The second D° level of three bosons on a centre of charge 4, by projecting the repulsion

Three identical spinless bosons of unit mass and charge −1 move around a fixed charge Z = 4. In the continuum and in atomic units, H = Σᵢ(pᵢ²/2 − 4/rᵢ) + Σᵢ<ⱼ 1/rᵢⱼ. The sector D° has L = 2 and odd parity, with multiplets at E₁ ≤ E₂ ≤ …. Enclose E₂.

Bounds and ranges are rounded outwards (lower ends down, upper ends up), with the blocks' levels rounded down. The shares kept and each step's gap come from the printed numbers.

Without repulsion the orbitals lie at −8/n², and D° begins with 1s2p3d at −10.8889; 1s2p4d at −10.5; 1s2p5d at −10.32. So E₂ ≥ −10.5. As Z → ∞ the second level becomes 1s2p4d. The hydrogenic Slater integrals of 1s2p4d, in units of Z, are F⁰ = 59/243, G¹ = 112/2187 for 1s2p; F⁰ = 121973/1953125, G² = 32192/48828125 for 1s4d; F⁰ = 14233/236196, F² = 773/59049, G¹ = 19120/1594323, G³ = 3920/531441 for 2p4d.

For a projector P on pair functions, Cauchy–Schwarz gives 1/r₁₂ ≥ P(P r₁₂ P)⁻¹P (Bazley). With a single function this replaces ⟨1/r₁₂⟩ by 1/⟨r₁₂⟩. At Z = 4 the three pairs of 1s2p4d D° are:
pair | number | ⟨1/r₁₂⟩ | ⟨r₁₂⟩ | share kept
1s2p P° | 1 | F⁰ + G¹/3 = 1.039 | 1.277 | 75%
1s4d D | 1 | F⁰ + G²/5 = 0.2503 | 5.265 | 76%
2p4d D° | 1 | F⁰ − F²/5 − G¹/5 + 3G³/35 = 0.2235 | 5.448 | 82%
Summed over pairs, that keeps 1.16 of a repulsion of 1.51.

Let P cover all pairs from 1s, 2p, 3d–4d, so that a boson outside this set feels no repulsion. Lower all omitted orbitals of each l to the first of them, written for instance ≥5d (Fox). This comparison Hamiltonian splits into blocks. The inner block, with all three in the set, has seven states, starting at −9.4561 and −9.2336. The others have infinitely degenerate levels. Here are the lowest few, one for each symmetry of the core, which is named by its largest component:
1s2p P° + ≥5d: −9.2145 − 8/25 ≥ −9.5345
1s3d D + ≥3p: −8.5102 − 8/9 ≥ −9.3991
1s + ≥3p, ≥5d: −8.0000 − 8/9 − 8/25 ≥ −9.2089
The first undercuts −9.2336, so E₂ ≥ −9.5345.

Next we add hydrogenic shells or compact orbitals r^(l+j) exp(−3.2r), j = 0, 1, …, whose one-boson levels are also replaced by lower bounds. Compact (1,1) means one s and one p in all. At each step E₂ lies above the lesser of the two block columns, and below full CI in the same orbitals, all verified in interval arithmetic. Gaps are relative to 1.2549, the best CI energy's rise above −10.5, and times leave out the integrals and the other moves.
step | added | states | inner block's second level | lowest other block | CI | gap | seconds | other moves tried, and their gaps
1 | 1s, 2p, 3d–4d | 7 | −9.2336 | P° + ≥5d at −9.5345 | −8.8265 | 56% | 0.04 | –
2 | 3p, 5d–6d | 54 | −9.3296 | P° + ≥7d at −9.3578 | −9.2067 | 12% | 0.02 | compact (1,1): 45%
3 | compact (1,1) | 98 | −9.2945 | P° + ≥7d at −9.3215 | −9.2326 | 7.1% | 0.02 | 7d: 9.8%
4 | compact (2,2,1) | 220 | −9.2623 | P° + ≥7d at −9.2889 | −9.2424 | 3.7% | 0.05 | 7d: 4.9%
5 | 7d | 296 | −9.2622 | P° + ≥8d at −9.2506 | −9.2424 | 1.6% | 0.08 | –
6 | compact (3,3,2,1) | 686 | −9.2563 | P° + ≥8d at −9.2454 | −9.2440 | 0.98% | 0.09 | 4p, 8d: 1.5%; 4f: 1.6%
7 | compact (5,4,3,2) | 1368 | −9.2534 | P° + ≥8d at −9.2428 | −9.2446 | 0.70% | 0.1 | 4p, 8d: 0.94%; 4f: 0.97%
8 | compact (7,6,5,4,3) | 4800 | −9.2505 | P° + ≥8d at −9.2403 | −9.2451 | 0.43% | 0.4 | 4p, 8d: 0.68%; 4f: 0.69%
9 | 4f | 5459 | −9.2503 | P° + ≥8d at −9.2402 | −9.2451 | 0.41% | 0.5 | 4p, 8d: 0.42%
Step 2 moves the limiting block's ≥5d to ≥7d, worth 8(1/25 − 1/49) = 0.157, and the bound, now set by P° + ≥7d, gains 0.1767. Step 5 moves the limiting block's ≥7d to ≥8d, worth 8(1/49 − 1/64) = 0.0383, and the bound, now set by the inner block, gains 0.0267. Thus −9.2503 ≤ E₂ ≤ −9.2451, from step 9.

These diagnostics are uncertified, and use unrounded values. The last CI state's repulsion of 1.00 comes mainly from the pair symmetries below. The fourth column is the share that the projection misses in each step's own CI state. The last is how far the second inner level, whichever state that then is, falls if this symmetry's repulsion is dropped.
symmetry | pairs | repulsion | missed at steps 1–9 | fall
P° | 1.00 | 0.740 | 24%, 12%, 4.1%, 1.8%, 1.8%, 1.2%, 0.91%, 0.58%, 0.58% | 0.880
D | 1.00 | 0.137 | 21%, 0.94%, 0.87%, 0.39%, 0.39%, 0.13%, 0.10%, 0.051%, 0.042% | 0.171
D° | 1.00 | 0.125 | 16%, 1.6%, 1.6%, 1.5%, 1.5%, 1.2%, 0.81%, 0.48%, 0.37% | 0.146
In all 0.0048 is missed, 89% of it in P° pairs, against a last gap of 0.0052. Traces aside, the CI state (in brackets, the inner block's) has 1.000 (1.000) s, 1.000 (1.000) p and 1.000 (1.000) d bosons, and in unscreened orbitals it includes 62% (62%) 1s2p5d, 10% (10%) 1s2p4d, 9.6% (9.6%) 1s2p3d and 6.9% (6.8%) 1s2p6d.

A core with L = 0 and even parity can't couple with a free boson to D°. The D° continuum starts at the lowest P° level of two bosons, which a separate calculation puts in [−9.1108, −9.1107]. So E₂ is bound by 0.1343 to 0.1396. Step 9's other eigenvalues put E₁ in [−9.3626, −9.3579]. With the inner block's next level in place of its second, the lower bound on E₃ first clears −9.2451 at step 7, with −9.2428, and reaches −9.2402 at step 9, which proves E₃ − E₂ ≥ 0.0049.

Beyond first order, Δ = E₂ + (21/32)Z² − 0.37833Z lies in [−0.2637, −0.2584]. Projection and CI at other charges give:
Z = 6 (1s, 2p–3p, 3d–7d, 4f + 25 compact): E₂ in [−21.627, −21.615], Δ in [−0.272, −0.259]
Z = 10 (1s, 2p–5p, 3d–7d, 4f + 25 compact): E₂ in [−62.130, −62.103], Δ in [−0.289, −0.261]